Boundary terms in a cluster bound for the spinless t–V model on a chain with triangles and five sites per cell at n = 1/5

Spinless fermions move on an infinite one-dimensional lattice with sites A, B, C, D and E in each cell. Each cell's bonds, with the far end's cell offset in brackets, are of four types:
  α: A–C, A–E
  β: B–D
  γ: C–D, D–E, C–D(1), E–D(1)
  δ: C–E
Coordination numbers are 2 for A, 1 for B, 4 for C and E, and 5 for D.

  H = Σ_bonds [−t T_ij + V n_i n_j],

with T_ij = c†_i c_j + h.c. and n_i = c†_i c_i. Here t = 1 and V = 1. There are n = 1/5 fermions per site, or 1 per cell, and e is the ground-state energy per site.

Take the cluster A0 C0 D0 E0 B1 C1 D1, with sites numbered 1 to 7 in that order. Sites are named by position, so B1 is site B of cell 1. Which equalities between the means of equivalent operators raise its lower bound on e most, once the weights of H's own terms are optimized?

Bounds are rounded outwards (lower ones down, upper ones up). Gaps and percentages come from the printed numbers.

Averaging a ground state over the lattice's symmetries keeps its energy and gives equivalent terms equal means. The equivalent sites are C ~ E. So if a cluster operator h has the same total coefficient, for each type of term, as one cell of H − μ Σ n_i, then 5e − μ = ⟨h⟩, which is at least the lowest level λ of h over all sectors of particle number. Each bound has its own best μ, and a cluster's means refer to a mixture of the lowest states of h with the right density. The cluster has the bonds α 12 14, β 57, γ 23 27 34 47 67, δ 24. Equal weights give
  h = −(T_12 + T_14 + T_24 + T_57) − 0.8(T_23 + T_27 + T_34 + T_47 + T_67) + (n_1 n_2 + n_1 n_4 + n_2 n_4 + n_5 n_7) + 0.8(n_2 n_3 + n_2 n_7 + n_3 n_4 + n_4 n_7 + n_6 n_7) − μ[(n_1 + n_5) + (2/3)(n_2 + n_4 + n_6) + 0.5(n_3 + n_7)],
and e ≥ −0.63109 at μ ≈ −1.17. The largest sector has 35 states. Some of the means that should agree are (uncertified)
  T_23 0.416, T_27 0.336, T_34 0.416, T_47 0.336, T_67 0.398;
  n_2 n_3 0.005, n_2 n_7 0.059, n_3 n_4 0.005, n_4 n_7 0.059, n_6 n_7 0.007;
  n_2 0.288, n_4 0.288, n_6 0.152;
  n_3 0.170, n_7 0.323.
The optimized weights, at μ = −1.08, round to
  h = −2(T_12 + T_14)/2 − T_57 − 1.06(T_23 + T_34)/2 − 2.15(T_27 + T_47)/2 − 0.79 T_67 − T_24 + 2(n_1 n_2 + n_1 n_4)/2 + n_5 n_7 + 1.8(n_2 n_3 + n_3 n_4)/2 + 1.85(n_2 n_7 + n_4 n_7)/2 + 0.35 n_6 n_7 + n_2 n_4 + 1.08 n_1 + 1.08 n_5 + 1.78(n_2 + n_4)/2 + 0.38 n_6 − 0.21 n_3 + 1.29 n_7.
With 0, 1, 2, … fermions the lowest levels are about 0.00, −1.960, −1.961, −1.38, −0.41, 2.40, 7.21, 13.40. The proved minimum gives e ≥ [−1.96051 − 1.08]/5 ≥ −0.60811. A separate certificate, not shown, has less rounded coefficients, and its own minimum over all particle numbers gives −0.60804.

Upper bounds come from trial states. Uncorrelated sites, filled at random, have energy 0.064. A Hartree–Fock state with about equal densities on equivalent sites gives e ≤ −0.57197. A matrix-product state of bond dimension 16 gives e ≤ −0.57324. A gap is the distance from a lower bound to −0.57324, relative to the energy 0.064 + 0.57324 = 0.63724 gained over the uncorrelated sites.

If operators F and G are equivalent in the lattice, a multiple of F − G may be added to h, and the best one forces ⟨F⟩ = ⟨G⟩. For the five types of operator whose means disagree most, among simple ones on up to three orbitals, imposing just the most violated relation gives
  T_56 − T_45, with mean 0.151: e ≥ −0.60175;
  T_13 − T_17, with mean 0.065: e ≥ −0.60698;
  n_2 T_56 − n_6 T_25, with mean 0.051: e ≥ −0.60462;
  n_4 T_56 − n_6 T_45, with mean 0.051: e ≥ −0.60462;
  n_2 T_57 − n_6 T_57, with mean 0.029: e ≥ −0.60462.
Each step below makes such trials and keeps the best, reoptimizing all coefficients. An arrow is a translation, and ~ another symmetry.
step | F | G | their sites | ⟨F⟩, ⟨G⟩ before | both after | lower bound | its rise as a share of the starting gap
1 | T_56 | T_45 | B1 C1 ~ E0 B1 | 0.275, 0.124 | 0.191 | −0.60175 | 18%
2 | T_13 | T_17 | A0 D0 ~ A0 D1 | 0.312, 0.237 | 0.273 | −0.60073 | 2.9%
3 | n_7 T_25 | n_7 T_56 | D1 C0 B1 ~ D1 B1 C1 | 0.002, −0.002 | 0.000 | −0.60069 | 0.1%

Optimizing the weights of H's terms imposes 13 relations and gives −0.60804. Whole families add to that:
family | more relations | lower bound | share of that gap closed
+ T_ij | 3 | −0.60073 | 21%
+ n_k T_ij | 36 | −0.60259 | 16%
+ n_i n_j | 3 | −0.60346 | 13%
+ the families on up to two orbitals together | 6 | −0.60070 | 21%
+ the families on up to three orbitals together | 51 | −0.60057 | 21%
The single families' largest mismatches at the optimized weights are T_56 0.275 against T_45 0.124; n_2 T_56 0.069 against n_6 T_25 0.018; n_2 n_5 0.016 against n_5 n_6 0.001.
The family n_k n_i n_j, with nine relations, gains next to nothing alone and has no row. The last row took 0.1 s from a warm start, and the three chosen relations reach 98% of its gain over their starting point.

The gap 0.02733 of the best bound splits among the terms of H by the difference of their uncertified means:
term | coefficient per site | mean in the bound | in the best trial state | part of the gap
T_ij on α bonds | −0.4 | 0.3855 | 0.4538 | −0.0273
n_i n_j on α bonds | 0.4 | 0.0000 | 0.0019 | 0.0008
T_ij on β bonds | −0.2 | 0.2453 | 0.1393 | 0.0212
T_ij on γ bonds | −0.8 | 0.3878 | 0.3383 | 0.0396
T_ij on δ bonds | −0.2 | 0.5491 | 0.5841 | −0.0070
Three smaller terms, not listed, make up 0.00003.

Result: −0.60057 ≤ e ≤ −0.57324, a gap of 4.3%. The lower bound comes from adding the families on up to three orbitals together, by a separate certificate that is not shown.